Contact forces on a line: energy bounds for AABB and AAABB with masses 3 : 1

Particles on a continuous line, at zero total momentum, have H = Σpᵢ²/2mᵢ − Σgᵢⱼ δ(xᵢ − xⱼ), with ħ = 1, masses m_A = 3 and m_B = 1, and couplings g_AA = 2, g_AB = 1 and g_BB = 1. Like particles are bosons. Bound the bottom E of the spectrum of AABB and AAABB, and test its stability.

Bounds given as decimals are rounded outwards (lower ones down, upper ones up), and decimal values of ε down. Percentages come from the printed numbers.

Pairs. If the kinetic energy is shared out as Σaᵢⱼpᵢⱼ², with pᵢⱼ conjugate to xᵢ − xⱼ, each attractive pair contributes at least −g²/4a. With μ the reduced mass, the naive a = 1/[2μ(N − 1)], for N particles, drops the pairs' overall motion, and Hall and Post's a = (mᵢ + mⱼ)/(2μΣm) does not. Their optimized version also mixes spectators' momenta into each pᵢⱼ (particles are numbered alphabetically). Percentages are gaps to the best upper bound, relative to its size.
For AABB, the attractive pairs AA, AB and BB get a = (1/9, 2/9, 1/3) and E ≥ −9 + 4 × (−9/8) − 3/4 = −57/4 (113%), or a = (1/4, 1/3, 1/4) and E ≥ −4 + 4 × (−3/4) − 1 = −8 (19%). With p₁₂ = (p₁ − p₂)/2, p₁₃ = (p₁ − p₃)/2 + (19/54)p₂ + (7/27)p₄ and p₃₄ = (p₃ − p₄)/2, the shares can be a = (0.30881, 0.27923, 0.35612), rounded down, and E ≥ −7.522 (12%).
For AAABB, the attractive pairs AA, AB and BB get a = (1/12, 1/6, 1/4) and E ≥ 3 × (−12) + 6 × (−3/2) − 1 = −46 (138%), or a = (2/11, 8/33, 2/11) and E ≥ 3 × (−11/2) + 6 × (−33/32) − 11/8 = −385/16 (25%). With p₁₂ = (p₁ − p₂)/2, p₁₄ = (p₁ − p₄)/2 + (5/14)(p₂ + p₃) + (2/7)p₅ and p₄₅ = (p₄ − p₅)/2, the shares can be a = (0.21164, 0.19433, 0.28015), rounded down, and E ≥ −22.79 (18%).

Orderings. Cut space into the orderings of the particles, and split each contact's g into shares y and y′ for the two orderings that meet there. In one ordering, give the particles numbers u that step up by y from left to right. Completing the squares |∂ᵢΨ + 2mᵢuᵢΨ|², with Σmu shifted to 0, absorbs those shares and leaves the energy ε = −2[Σmu² − (Σmu)²/Σm], so E ≥ min ε. One choice is y = g/2. Another is Barta's, 2mᵢuᵢ = −∂ᵢ ln ψ for ψ = exp(−Σκᵢⱼ|xᵢ − xⱼ|) with κ = μg, and then ε is ψ's local energy. Mirror images are counted together.
For AABB, κ = 3 (AA), 3/4 (AB) and 1/2 (BB).
ordering | ε for y = g/2 | 2mu from ψ | its ε
AABB | −127/16 | −9/2, 3/2, 1, 2 | −25/4
ABAB | −19/4 | −9/2, −1/2, 3, 2 | −7
ABBA | −7 | −9/2, −1/2, 1/2, 9/2 | −7
BAAB | −7 | −2, −3, 3, 2 | −7
Halving is limited by AABB, where u = (0, 1, 3/2, 2) and E ≥ −2[37/4 − (13/2)²/8] = −127/16 (19%). Barta's choice is limited by ABAB, and gives E ≥ −7 (4.6%).
For AAABB, κ = 3 (AA), 3/4 (AB) and 1/2 (BB).
ordering | ε for y = g/2 | 2mu from ψ | its ε
AAABB | −245/11 | −15/2, −3/2, 9/2, 7/4, 11/4 | −295/16
AABAB | −179/11 | −15/2, −3/2, 1/4, 6, 11/4 | −313/16
AABBA | −224/11 | −15/2, −3/2, 1/4, 5/4, 15/2 | −319/16
ABAAB | −185/11 | −15/2, −5/4, 0, 6, 11/4 | −319/16
ABABA | −13 | −15/2, −5/4, 0, 5/4, 15/2 | −325/16
BAAAB | −21 | −11/4, −6, 0, 6, 11/4 | −313/16
Halving is limited by AAABB, where u = (0, 1, 2, 5/2, 3) and E ≥ −2[121/4 − (29/2)²/11] = −245/11 (15%). Barta's choice is limited by ABABA, and gives E ≥ −325/16 (5.2%).

Best shares. Maximizing min ε, with y + y′ ≥ g at each contact, is a convex problem, whose solution is rounded here. The last column compares its multipliers with the orderings' probabilities in the best one-term trial state, each rounded so that they add up to 1. For AABB:
ordering | y | ε | probability
AABB | 1, 0.322, 0.5 | −6.698 | 0.388 / 0.407
ABAB | 0.538, 0.678, 0.517 | −6.699 | 0.257 / 0.253
ABBA | 0.483, 0.5, 0.483 | −6.698 | 0.058 / 0.056
BAAB | 0.462, 1, 0.462 | −6.702 | 0.297 / 0.284
So E ≥ −6.702, and with six decimals in y, E ≥ −6.6992 (0.067%, 0.05 s).
For AAABB:
ordering | y | ε | probability
AAABB | 1, 1, 0.22, 0.5 | −19.33 | 0.305 / 0.316
AABAB | 1, 0.437, 0.78, 0.427 | −19.32 | 0.171 / 0.170
AABBA | 1, 0.383, 0.5, 0.573 | −19.32 | 0.065 / 0.064
ABAAB | 0.647, 0.563, 1, 0.399 | −19.33 | 0.180 / 0.178
ABABA | 0.601, 0.617, 0.617, 0.601 | −19.33 | 0.034 / 0.033
BAAAB | 0.353, 1, 1, 0.353 | −19.33 | 0.245 / 0.239
So E ≥ −19.33, and with six decimals in y, E ≥ −19.3213 (0.030%, 0.03 s).

Upper bounds. The state exp(−Σ c × gap between neighbours) is continuous if each rate c depends only on the two groups that the gap separates, and an ordering then has weight Π1/c, as does its mirror image.
For AABB, ψ has c = 9/2 (A|ABB), 2 (B|AAB), 3 (AA|BB) and 5 (AB|AB), and the weighted mean of its ε gives E ≤ −6.688. Rates (4.5, 2, 3.1, 5) give −6.6918, and a sum of six such terms gives −6.6947 (0.8 s).
For AAABB, ψ has c = 15/2 (A|AABB), 11/4 (B|AAAB), 9 (AA|ABB), 35/4 (AB|AAB) and 9/2 (BB|AAA), and the weighted mean of its ε gives E ≤ −19.30. Rates (7.5, 2.8, 9.1, 8.7, 4.7) give −19.3123, and a sum of six such terms gives −19.3156 (3.2 s).

Result. The same method bounds the fragments, whose energies are the break-up thresholds. For AABB, −6.6992 ≤ E ≤ −6.6947. The thresholds obey E(AAB) ≥ −4.3766, E(BB) + E(AA) ≥ −3.2500, E(ABB) ≥ −1.3349 and E(AB) + E(AB) ≥ −0.7500, so AABB is stable by at least 2.3. For AAABB, −19.3213 ≤ E ≤ −19.3156. The thresholds obey E(AAAB) ≥ −15.0043, E(AAA) + E(BB) ≥ −12.2500, E(AABB) ≥ −6.6992 and E(AAB) + E(AB) ≥ −4.7516, and the rest are no lower than the last, so AAABB is stable by at least 4.3.